# Second-order perturbation theory made rigorous with dressed annihilators: one N–N σ bond and two lone pairs of hydrazine with its H3–N1–N2–H5 dihedral at 30°

Hydrazine (H₄N₂, SMILES NN, with its heavy atoms numbered from the left), turned about its N1–N2 bond so that the dihedral H3–N1–N2–H5 is 30° (from 81°). Bond lengths in Å: N1–N2 1.43. We keep 6 electrons in 4 localized RHF/cc-pVDZ orbitals, and freeze the other 12. Filled in the mean field: 1 = σ(N1–N2), 2 = sp(N1), 3 = sp(N2). Empty: 4 = σ*(N1–N2).

H = Σ h_pq E_pq + ½ Σ (pq|rs) (E_pq E_rs − δ_qr E_ps), where E_pq = a†_p↑ a_q↑ + a†_p↓ a_q↓. It is defined by these rounded integrals, in units of 10 millihartree, with h_pq = h_qp and (pq|rs) = (qp|rs) = (rs|pq). Any others are zero.
h11 = −355, h22 = −279, h33 = −279, h44 = −266, h12 = −17, h13 = −17, h23 = −6, h24 = −12, h34 = 12
(11|11) = 76, (11|22) = 50, (11|33) = 50, (11|44) = 70, (22|22) = 73, (22|33) = 30, (22|44) = 52, (33|33) = 73, (33|44) = 52, (44|44) = 70
(12|12) = 3, (13|13) = 3, (14|14) = 19, (24|24) = 3, (34|34) = 3
(11|12) = 2, (11|13) = 2, (11|23) = 1, (11|24) = 3, (11|34) = −3, (22|12) = 3, (22|13) = 1, (22|14) = 14, (22|23) = −1, (22|24) = 1, (22|34) = −2, (33|12) = 1, (33|13) = 3, (33|14) = −14, (33|23) = −1, (33|24) = 2, (33|34) = −1, (44|12) = 1, (44|13) = 1, (44|24) = 3, (44|34) = −3
(12|13) = 1, (12|14) = 1, (12|24) = 3, (13|14) = −1, (13|34) = −3, (14|24) = −1, (14|34) = −1

Proved bounds are rounded outwards, and the gaps between them come from the printed numbers. Means, estimates and other approximate numbers below are rounded one at a time, so a list of them can miss its exact total in the last digit, and one that shows as zero may just be small.

The aim is to bound the lowest energy E of 6 electrons from below. The plan, which follows Hastings, is to square operators that annihilate the ground state to first order in the repulsion. Write E12 for E_pq with p = 1 and q = 2, n1 = E11, T12 = E12 + E21, a1 = a_1↑ and |A|² = A†A.

## Normal order about the mean field

The mean-field determinant Φ = |2220⟩ has the energy −1096, which is worked out below. Let i and j run over its filled orbitals and a and b over its empty ones, and count holes and excited electrons by x1 = 2 − n1, x2 = 2 − n2, x3 = 2 − n3 and x4 = n4. Then
H = −1096 + F + V + V† + W,
where V = ½ Σ (ia|jb) E_ai E_bj excites two electrons:
V = 9.5 E41² − E41E42 − E41E43 + 1.5 E42² + 1.5 E43²
W is the rest of the repulsion, written with operators X_pq (p ≤ q) that give zero on Φ: the de-excitations E_ia, the T_ij and T_ab, and δn_p, which is n_p less its value in Φ. It is Σ (pq|rs) X_pq† X_rs, with a factor ½ on each term in which neither X is a de-excitation. That leaves a one-electron operator F. It is the Fock operator, measured from Φ,
85 x1 + 49 x2 + 49 x3 + 57 x4 − 10 T12 − 10 T13 − 7 T23 − 2 T24 + 2 T34
less the self-repulsion that W gives to a single hole or excited electron, which is ½ Σ_k (ik|kj) or ½ Σ_c (ac|cb), summed over the orbitals on its own side:
F = 44 x1 + 11 x2 + 11 x3 + 22 x4 − 7.5 T12 − 7.5 T13 − 7.5 T23 − 2 T24 + 2 T34

## A trial state

H is small enough to diagonalize numerically, so we use the ground state and its energy to choose a short trial state, allowing up to seven configurations and 26 determinants in all. For an upper bound, mix these configurations, where |22↑↓⟩ means a†_1↑ a†_1↓ a†_2↑ a†_2↓ a†_3↑ a†_4↓ acting on the vacuum, and so on:
φ1 = |2220⟩
φ2 = |0222⟩
φ3 = |22↑↓⟩ − |22↓↑⟩ − |2↑2↓⟩ + |2↓2↑⟩
φ4 = |↑2↓2⟩ − |↓2↑2⟩ + |↑↓22⟩ − |↓↑22⟩
φ5 = |2202⟩ + |2022⟩
The determinant |2220⟩ has the energy −2·355 − 2·279 − 2·279 + 76 + 73 + 73 + 4·50 + 4·50 + 4·30 − 2·3 − 2·3 = −1096. By the Slater–Condon rules, the lower triangle of ⟨φi|H + 1096|φj⟩ is
φ1: 0
φ2: 19, 188
φ3: 8, 4, 212
φ4: 4, −36, −68, 632
φ5: 6, 6, 0, −40, 306
Take ψ = 50 φ1 − 5 φ2 − 2 φ3 − φ4 − φ5. Then ⟨ψ|H + 1096|ψ⟩ = −6186 and ⟨ψ|ψ⟩ = 2547, so E ≤ −1096 − 6186/2547 ≤ −1098.42.

For comparison, second-order perturbation theory lowers the energy by Σ (ia|jb)(2 (ia|jb) − (ib|ja))/(ε_a + ε_b − ε_i − ε_j). With the diagonal of the Fock matrix as ε, and one term for each set of orbitals, that is 361/284 + 2/248 + 2/248 + 9/212 + 9/212 ≈ 1.37. It is an estimate, and not a bound in either direction.

## Dropping the rest of the repulsion

W gives zero on Φ, so dropping it costs nothing at first order. But it has to be nonnegative, and the factor ½, or the rounding of the integrals, can spoil that. Here T12² has the coefficient 1.5, |E24|² has 3 and each of their cross terms 3, whose square is more than the product. Add a little of some |X|², and pay for that out of F, using |E_ia|² ≤ x_i + x_a, δn_p² ≤ 2 x_p, and T_pq² ≤ 2 x_p + 2 x_q for two filled or two empty orbitals. Where W has some to spare, it can give to F instead, because an integer q has q² ≥ ±q. We tune these amounts numerically for the best bound, together with the weights of the squares in the next section.

Since the δn add up to zero, δn4 can be eliminated, and an exact Cholesky factorization of the coefficients then shows that
W + 0.1 δn2² + 0.1 δn3² + 2.2 T12² + 2.2 T13² + 0.3|E14|² + 0.2 T23² + 1.1|E24|² + 1.1|E34|² − 0.9 δn1² − 3.2(δn1 + δn4)² ≥ 0.
Use (δn1 + δn4)² ≥ −x1 + x4. The terms after W are at most 11.4 x1 + 6.1 x2 + 6.1 x3 − 0.7 x4, which comes out of F.

## Dressing the annihilators

To first order the ground state is (1 − ½ Σ t_iajb E_ai E_bj) Φ, for some amplitudes t. To that order it is annihilated by a_a + θ_a and by a_i† + θ_i, where
θ_a = Σ t_iajb a_i E_bj (summed over i, j, b) and θ_i = −Σ t_iajb a_a† E_bj (summed over a, j, b).
Square each of these with a weight w_p, and add its partner w_p |θ_p†|², and the same for spin down. The squares contain w_p x_p, which comes out of F. Their cross terms add up to exactly V + V† if
t_iajb = (ia|jb)/(w_i + w_a + w_j + w_b).
What remains is the anticommutator w_p (θ†θ + θθ†), in which the partner has cancelled the terms with six fermion operators. To bound it, expand θ = Σ c_m m, where each m is a different product of three operators that create holes or excited electrons. Each m†m + mm† is at most 1. If m and m′ have no factor in common, m† anticommutes with m′. If they share one or two factors, their cross terms are at most ½ |c c′| or |c c′| times the number of holes and excited electrons in the spin orbitals that they don't share.

The constants add up to the second-order formula with w_a in place of ε_a and −w_i in place of ε_i, so the weights should be as large as F allows. Its coefficients of x, after paying for W, are (32.6, 4.9, 4.9, 22.7). There are as many holes as excited electrons, so a chemical potential can move any amount from one side to the other. Only the sums w_i + w_a matter, and the tightest limit is about w2 + w4 ≤ 27.6. It can be worth exceeding a limit, but then the leftover one-electron operator goes negative, and that is paid for below. To avoid that, some must also be kept back for the cross terms, and a term b T_pq between two filled or two empty orbitals needs the amounts kept back from them to have a product of about b² or more. We alternate between tuning and adjusting what is kept back for the cross terms, and stop after three adjustments. Tuning the weights numerically, together with the changes to W, gives
w1 = 46, w2 = 4.3, w3 = 4.3, w4 = 4.3
The second-order formula then gives 361/100.6 + 2/58.9 + 2/58.9 + 9/17.2 + 9/17.2 ≈ 4.70.
With Σ for the sum over the two spins, and rounding up,
θ1 = −(19/100.6) a4†E41 + (1/58.9) a4†E42 + (1/58.9) a4†E43
46 Σ (θ1†θ1 + θ1θ1†) ≤ 3.34 + 0.3 x1 + 0.17 x2 + 0.17 x3
θ2 = (1/58.9) a4†E41 − (3/17.2) a4†E42
4.3 Σ (θ2†θ2 + θ2θ2†) ≤ 0.27 + 0.02 x1 + 0.02 x2
θ3 = (1/58.9) a4†E41 − (3/17.2) a4†E43
4.3 Σ (θ3†θ3 + θ3θ3†) ≤ 0.27 + 0.02 x1 + 0.02 x3
θ4 = (19/100.6) a1E41 − (1/58.9) a1E42 − (1/58.9) a1E43 − (1/58.9) a2E41 + (3/17.2) a2E42 − (1/58.9) a3E41 + (3/17.2) a3E43
4.3 Σ (θ4†θ4 + θ4θ4†) ≤ 0.84 + 0.42 x1 + 0.37 x2 + 0.37 x3

Subtracting all this leaves the one-electron operator
−14.16 x1 + 0.04 x2 + 0.04 x3 + 18.4 x4 − 7.5 T12 − 7.5 T13 − 7.5 T23 − 2 T24 + 2 T34
It is zero in Φ. Filling the lowest eigenvectors of its matrix, with their eigenvalues bounded in exact arithmetic, shows that it is never below −1.38. Hence
E ≥ −1096 − 3.34 − 0.27 − 0.27 − 0.84 − 1.38 = −1102.1

The lower bound is at most 3.68 below the upper bound. Evaluating each nonnegative part in ψ shows where that slack lies.

| part | slack |
| --- | --- |
| the squares of the dressed operators | 1.64 |
| their partners | 0.04 |
| the bounds on the anticommutators | 0.08 |
| the dropped W, and the bounds on the terms added to it | 1.05 |
| the leftover one-electron operator | 0.85 |
| rounding of the total and of the rows above | 0.02 |

We also tried keeping parts of |E14|², |E24|² and |E34|² back from W and dressing them too, but tuning showed that little or nothing is worth keeping, so we stay with the simpler proof. For such a try we roughly estimate each de-excitation's gain, and take up to four, in the order of their orbitals, from those whose estimates are over 8% of the largest.

## Result

So −1102.10 ≤ E ≤ −1098.42 is proved for this Hamiltonian. The window is 3.68 wide (about 37 millihartree), against the 2.42 by which the upper bound lies below the mean-field determinant. Diagonalizing in floating point gives E ≈ −1098.43, which isn't part of the proof.

# The same method for one N–N σ bond and two lone pairs of hydrazine with its H3–N1–N2–H5 dihedral at 90°

Hydrazine (H₄N₂, SMILES NN, with its heavy atoms numbered from the left), turned about its N1–N2 bond so that the dihedral H3–N1–N2–H5 is 90° (from 81°). Bond lengths in Å: N1–N2 1.43. We keep 6 electrons in 4 localized RHF/cc-pVDZ orbitals, and freeze the other 12. Filled in the mean field: 1 = σ(N1–N2), 2 = sp(N1), 3 = sp(N2). Empty: 4 = σ*(N1–N2).

H = Σ h_pq E_pq + ½ Σ (pq|rs) (E_pq E_rs − δ_qr E_ps), where E_pq = a†_p↑ a_q↑ + a†_p↓ a_q↓. It is defined by these rounded integrals, in units of 10 millihartree, with h_pq = h_qp and (pq|rs) = (qp|rs) = (rs|pq). Any others are zero.
h11 = −355, h22 = −278, h33 = −278, h44 = −266, h12 = −15, h13 = −15, h23 = 1, h24 = −11, h34 = 11
(11|11) = 75, (11|22) = 51, (11|33) = 51, (11|44) = 70, (22|22) = 73, (22|33) = 30, (22|44) = 52, (33|33) = 73, (33|44) = 52, (44|44) = 70
(12|12) = 3, (13|13) = 3, (14|14) = 19, (24|24) = 3, (34|34) = 3
(11|12) = 2, (11|13) = 2, (11|24) = 3, (11|34) = −3, (22|12) = 3, (22|14) = 14, (22|24) = 1, (22|34) = −2, (33|13) = 3, (33|14) = −14, (33|24) = 2, (33|34) = −1, (44|12) = 1, (44|13) = 1, (44|24) = 3, (44|34) = −3
(12|14) = 1, (12|24) = 3, (13|14) = −1, (13|34) = −3, (14|24) = −1, (14|34) = −1

The aim is to bound the lowest energy E of 6 electrons from below.

## Normal order about the mean field

The mean-field determinant Φ = |2220⟩ has the energy −1085, which is worked out below. Let i and j run over its filled orbitals and a and b over its empty ones, and count holes and excited electrons by x1 = 2 − n1, x2 = 2 − n2, x3 = 2 − n3 and x4 = n4. Then
H = −1085 + F + V + V† + W,
where V = ½ Σ (ia|jb) E_ai E_bj excites two electrons:
V = 9.5 E41² − E41E42 − E41E43 + 1.5 E42² + 1.5 E43²
W is the rest of the repulsion, written with operators X_pq (p ≤ q) that give zero on Φ: the de-excitations E_ia, the T_ij and T_ab, and δn_p, which is n_p less its value in Φ. That leaves a one-electron operator F. It is the Fock operator, measured from Φ,
82 x1 + 46 x2 + 46 x3 + 57 x4 − 10 T12 − 10 T13 + T23 − T24 + T34
less the self-repulsion that W gives to a single hole or excited electron, which is ½ Σ_k (ik|kj) or ½ Σ_c (ac|cb), summed over the orbitals on its own side:
F = 41.5 x1 + 8 x2 + 8 x3 + 22 x4 − 7.5 T12 − 7.5 T13 + T23 − T24 + T34

## A trial state

H is small enough to diagonalize numerically, so we use the ground state and its energy to choose a short trial state, allowing up to seven configurations and 26 determinants in all. For an upper bound, mix these configurations, where |↑2↓2⟩ means a†_1↑ a†_2↑ a†_2↓ a†_3↓ a†_4↑ a†_4↓ acting on the vacuum, and so on:
φ1 = |2220⟩
φ2 = |0222⟩
φ3 = |↑2↓2⟩ − |↓2↑2⟩ + |↑↓22⟩ − |↓↑22⟩
φ4 = |2202⟩ + |2022⟩
φ5 = |22↑↓⟩ − |22↓↑⟩ − |2↑2↓⟩ + |2↓2↑⟩
The determinant |2220⟩ has the energy −2·355 − 2·278 − 2·278 + 75 + 73 + 73 + 4·51 + 4·51 + 4·30 − 2·3 − 2·3 = −1085. By the Slater–Condon rules, the lower triangle of ⟨φi|H + 1085|φj⟩ is
φ1: 0
φ2: 19, 181
φ3: 4, −36, 572
φ4: 6, 6, −40, 294
φ5: 4, 4, −68, −4, 232
Take ψ = 50 φ1 − 5 φ2 − φ3 − φ4 − φ5. Then ⟨ψ|H + 1085|ψ⟩ = −5761 and ⟨ψ|ψ⟩ = 2535, so E ≤ −1085 − 5761/2535 ≤ −1087.27.

For comparison, second-order perturbation theory lowers the energy by Σ (ia|jb)(2 (ia|jb) − (ib|ja))/(ε_a + ε_b − ε_i − ε_j). With the diagonal of the Fock matrix as ε, and one term for each set of orbitals, that is 361/278 + 2/242 + 2/242 + 9/206 + 9/206 ≈ 1.40.

## Dropping the rest of the repulsion

W gives zero on Φ, so dropping it costs nothing at first order. But it has to be nonnegative, and the factor ½, or the rounding of the integrals, can spoil that. Here T12² has the coefficient 1.5, |E24|² has 3 and each of their cross terms 3, whose square is more than the product. Add a little of some |X|², and pay for that out of F, using |E_ia|² ≤ x_i + x_a, δn_p² ≤ 2 x_p, and T_pq² ≤ 2 x_p + 2 x_q for two filled or two empty orbitals. Where W has some to spare, it can give to F instead, because an integer q has q² ≥ ±q.

Since the δn add up to zero, δn4 can be eliminated, and an exact Cholesky factorization of the coefficients then shows that
W + 1.7 T12² + 1.7 T13² + 1.3|E24|² + 1.3|E34|² − 0.3 δn1² − 0.6 δn2² − 0.6 δn3² − 2(δn1 + δn4)² ≥ 0.
Use (δn1 + δn4)² ≥ −x1 + x4. The terms after W are at most 8.5 x1 + 4.1 x2 + 4.1 x3 + 0.6 x4, which comes out of F.

## Dressing the annihilators

The constants add up to the second-order formula with w_a in place of ε_a and −w_i in place of ε_i, so the weights should be as large as F allows. Its coefficients of x, after paying for W, are (33, 3.9, 3.9, 21.4). Only the sums w_i + w_a matter, and the tightest limit is about w2 + w4 ≤ 25.3. It can be worth exceeding a limit, but then the leftover one-electron operator goes negative, and that is paid for below. Tuning the weights numerically, together with the changes to W, gives
w1 = 39, w2 = 5.4, w3 = 5.4, w4 = 5.4
The second-order formula then gives 361/88.8 + 2/55.2 + 2/55.2 + 9/21.6 + 9/21.6 ≈ 4.97.
With Σ for the sum over the two spins, and rounding up,
θ1 = −(19/88.8) a4†E41 + (1/55.2) a4†E42 + (1/55.2) a4†E43
39 Σ (θ1†θ1 + θ1θ1†) ≤ 3.63 + 0.31 x1 + 0.17 x2 + 0.17 x3
θ2 = (1/55.2) a4†E41 − (3/21.6) a4†E42
5.4 Σ (θ2†θ2 + θ2θ2†) ≤ 0.22 + 0.02 x1 + 0.02 x2
θ3 = (1/55.2) a4†E41 − (3/21.6) a4†E43
5.4 Σ (θ3†θ3 + θ3θ3†) ≤ 0.22 + 0.02 x1 + 0.02 x3
θ4 = (19/88.8) a1E41 − (1/55.2) a1E42 − (1/55.2) a1E43 − (1/55.2) a2E41 + (3/21.6) a2E42 − (1/55.2) a3E41 + (3/21.6) a3E43
5.4 Σ (θ4†θ4 + θ4θ4†) ≤ 0.93 + 0.5 x1 + 0.39 x2 + 0.39 x3

Subtracting all this leaves the one-electron operator
−6.85 x1 − 2.08 x2 − 2.08 x3 + 16 x4 − 7.5 T12 − 7.5 T13 + T23 − T24 + T34
It is zero in Φ. Filling the lowest eigenvectors of its matrix, with their eigenvalues bounded in exact arithmetic, shows that it is never below −0.27. Hence
E ≥ −1085 − 3.63 − 0.22 − 0.22 − 0.93 − 0.27 = −1090.27

The lower bound is at most 3.00 below the upper bound.

| part | slack |
| --- | --- |
| the squares of the dressed operators | 1.76 |
| their partners | 0.05 |
| the bounds on the anticommutators | 0.07 |
| the dropped W, and the bounds on the terms added to it | 0.89 |
| the leftover one-electron operator | 0.23 |

We also tried keeping part of |E14|² back from W and dressing it too, but that raised the bound by only about 0.04, so we stay with the simpler proof.

## Result

So −1090.27 ≤ E ≤ −1087.27 is proved for this Hamiltonian. The window is 3.00 wide (about 30 millihartree), against the 2.27 by which the upper bound lies below the mean-field determinant. Diagonalizing in floating point gives E ≈ −1087.29, which isn't part of the proof.

# The same method for one N–N σ bond and two lone pairs of hydrazine with its H3–N1–N2–H5 dihedral at 150°

Hydrazine (H₄N₂, SMILES NN, with its heavy atoms numbered from the left), turned about its N1–N2 bond so that the dihedral H3–N1–N2–H5 is 150° (from 81°). Bond lengths in Å: N1–N2 1.43. We keep 6 electrons in 4 localized RHF/cc-pVDZ orbitals, and freeze the other 12. Filled in the mean field: 1 = σ(N1–N2), 2 = sp(N1), 3 = sp(N2). Empty: 4 = σ*(N1–N2).

H = Σ h_pq E_pq + ½ Σ (pq|rs) (E_pq E_rs − δ_qr E_ps), where E_pq = a†_p↑ a_q↑ + a†_p↓ a_q↓. It is defined by these rounded integrals, in units of 10 millihartree, with h_pq = h_qp and (pq|rs) = (qp|rs) = (rs|pq). Any others are zero.
h11 = −355, h22 = −276, h33 = −276, h44 = −266, h12 = −13, h13 = −13, h23 = 9, h24 = −11, h34 = 11
(11|11) = 76, (11|22) = 50, (11|33) = 50, (11|44) = 70, (22|22) = 73, (22|33) = 29, (22|44) = 52, (33|33) = 73, (33|44) = 52, (44|44) = 70
(12|12) = 3, (13|13) = 3, (14|14) = 19, (24|24) = 3, (34|34) = 3
(11|12) = 2, (11|13) = 2, (11|23) = −1, (11|24) = 3, (11|34) = −3, (22|12) = 3, (22|13) = −1, (22|14) = 14, (22|24) = 1, (22|34) = −2, (33|12) = −1, (33|13) = 3, (33|14) = −14, (33|24) = 2, (33|34) = −1, (44|12) = 1, (44|13) = 1, (44|23) = −1, (44|24) = 3, (44|34) = −3
(12|13) = −1, (12|14) = 1, (12|24) = 3, (13|14) = −1, (13|34) = −3, (14|24) = −1, (14|34) = −1

The aim is to bound the lowest energy E of 6 electrons from below.

## Normal order about the mean field

The mean-field determinant Φ = |2220⟩ has the energy −1088, which is worked out below. Let i and j run over its filled orbitals and a and b over its empty ones, and count holes and excited electrons by x1 = 2 − n1, x2 = 2 − n2, x3 = 2 − n3 and x4 = n4. Then
H = −1088 + F + V + V† + W,
where V = ½ Σ (ia|jb) E_ai E_bj excites two electrons:
V = 9.5 E41² − E41E42 − E41E43 + 1.5 E42² + 1.5 E43²
W is the rest of the repulsion, written with operators X_pq (p ≤ q) that give zero on Φ: the de-excitations E_ia, the T_ij and T_ab, and δn_p, which is n_p less its value in Φ. That leaves a one-electron operator F. It is the Fock operator, measured from Φ,
85 x1 + 48 x2 + 48 x3 + 57 x4 − 10 T12 − 10 T13 + 8 T23 − T24 + T34
less the self-repulsion that W gives to a single hole or excited electron, which is ½ Σ_k (ik|kj) or ½ Σ_c (ac|cb), summed over the orbitals on its own side:
F = 44 x1 + 10 x2 + 10 x3 + 22 x4 − 7.5 T12 − 7.5 T13 + 7.5 T23 − T24 + T34

## A trial state

H is small enough to diagonalize numerically, so we use the ground state and its energy to choose a short trial state, allowing up to seven configurations and 26 determinants in all. For an upper bound, mix these configurations, where |↑2↓2⟩ means a†_1↑ a†_2↑ a†_2↓ a†_3↓ a†_4↑ a†_4↓ acting on the vacuum, and so on:
φ1 = |2220⟩
φ2 = |0222⟩
φ3 = |↑2↓2⟩ − |↓2↑2⟩ + |↑↓22⟩ − |↓↑22⟩
φ4 = |2202⟩ + |2022⟩
φ5 = |22↑↓⟩ − |22↓↑⟩ − |2↑2↓⟩ + |2↓2↑⟩
The determinant |2220⟩ has the energy −2·355 − 2·276 − 2·276 + 76 + 73 + 73 + 4·50 + 4·50 + 4·29 − 2·3 − 2·3 = −1088. By the Slater–Condon rules, the lower triangle of ⟨φi|H + 1088|φj⟩ is
φ1: 0
φ2: 19, 188
φ3: 4, −36, 560
φ4: 6, 6, −40, 302
φ5: 4, 4, −68, −4, 264
Take ψ = 50 φ1 − 5 φ2 − φ3 − φ4 − φ5. Then ⟨ψ|H + 1088|ψ⟩ = −5558 and ⟨ψ|ψ⟩ = 2535, so E ≤ −1088 − 5558/2535 ≤ −1090.19.

For comparison, second-order perturbation theory lowers the energy by Σ (ia|jb)(2 (ia|jb) − (ib|ja))/(ε_a + ε_b − ε_i − ε_j). With the diagonal of the Fock matrix as ε, and one term for each set of orbitals, that is 361/284 + 2/247 + 2/247 + 9/210 + 9/210 ≈ 1.37.

## Dropping the rest of the repulsion

W gives zero on Φ, so dropping it costs nothing at first order. But it has to be nonnegative, and the factor ½, or the rounding of the integrals, can spoil that. Here T12² has the coefficient 1.5, |E24|² has 3 and each of their cross terms 3, whose square is more than the product. Add a little of some |X|², and pay for that out of F, using |E_ia|² ≤ x_i + x_a, δn_p² ≤ 2 x_p, and T_pq² ≤ 2 x_p + 2 x_q for two filled or two empty orbitals. Where W has some to spare, it can give to F instead, because an integer q has q² ≥ ±q.

Since the δn add up to zero, δn4 can be eliminated, and an exact Cholesky factorization of the coefficients then shows that
W + 2.1 T12² + 2.1 T13² + 0.4 T23² + 1.2|E24|² + 1.2|E34|² − 1.2 δn2² − 1.2 δn3² − 1.6(δn1 + δn4)² ≥ 0.
Use (δn1 + δn4)² ≥ −x1 + x4. The terms after W are at most 10 x1 + 5 x2 + 5 x3 + 0.8 x4, which comes out of F.

## Dressing the annihilators

The constants add up to the second-order formula with w_a in place of ε_a and −w_i in place of ε_i, so the weights should be as large as F allows. Its coefficients of x, after paying for W, are (34, 5, 5, 21.2). Only the sums w_i + w_a matter, and the tightest limit is about w2 + w4 ≤ 26.2. It can be worth exceeding a limit, but then the leftover one-electron operator goes negative, and that is paid for below. Tuning the weights numerically, together with the changes to W, gives
w1 = 38, w2 = 4.2, w3 = 4.2, w4 = 4.2
The second-order formula then gives 361/84.4 + 2/50.6 + 2/50.6 + 9/16.8 + 9/16.8 ≈ 5.43.
With Σ for the sum over the two spins, and rounding up,
θ1 = −(19/84.4) a4†E41 + (1/50.6) a4†E42 + (1/50.6) a4†E43
38 Σ (θ1†θ1 + θ1θ1†) ≤ 3.92 + 0.34 x1 + 0.19 x2 + 0.19 x3
θ2 = (1/50.6) a4†E41 − (3/16.8) a4†E42
4.2 Σ (θ2†θ2 + θ2θ2†) ≤ 0.28 + 0.02 x1 + 0.02 x2
θ3 = (1/50.6) a4†E41 − (3/16.8) a4†E43
4.2 Σ (θ3†θ3 + θ3θ3†) ≤ 0.28 + 0.02 x1 + 0.02 x3
θ4 = (19/84.4) a1E41 − (1/50.6) a1E42 − (1/50.6) a1E43 − (1/50.6) a2E41 + (3/16.8) a2E42 − (1/50.6) a3E41 + (3/16.8) a3E43
4.2 Σ (θ4†θ4 + θ4θ4†) ≤ 0.98 + 0.51 x1 + 0.43 x2 + 0.43 x3

Subtracting all this leaves the one-electron operator
−4.89 x1 + 0.16 x2 + 0.16 x3 + 17 x4 − 7.5 T12 − 7.5 T13 + 7.5 T23 − T24 + T34
It is zero in Φ. Filling the lowest eigenvectors of its matrix, with their eigenvalues bounded in exact arithmetic, shows that it is never below −0.17. Hence
E ≥ −1088 − 3.92 − 0.28 − 0.28 − 0.98 − 0.17 = −1093.63

The lower bound is at most 3.44 below the upper bound.

| part | slack |
| --- | --- |
| the squares of the dressed operators | 2.15 |
| their partners | 0.05 |
| the bounds on the anticommutators | 0.08 |
| the dropped W, and the bounds on the terms added to it | 0.95 |
| the leftover one-electron operator | 0.21 |

We also tried keeping parts of |E14|², |E24|² and |E34|² back from W and dressing them too, but that didn't raise the bound, so we stay with the simpler proof.

## Result

So −1093.63 ≤ E ≤ −1090.19 is proved for this Hamiltonian. The window is 3.44 wide (about 34 millihartree), against the 2.19 by which the upper bound lies below the mean-field determinant. Diagonalizing in floating point gives E ≈ −1090.20, which isn't part of the proof.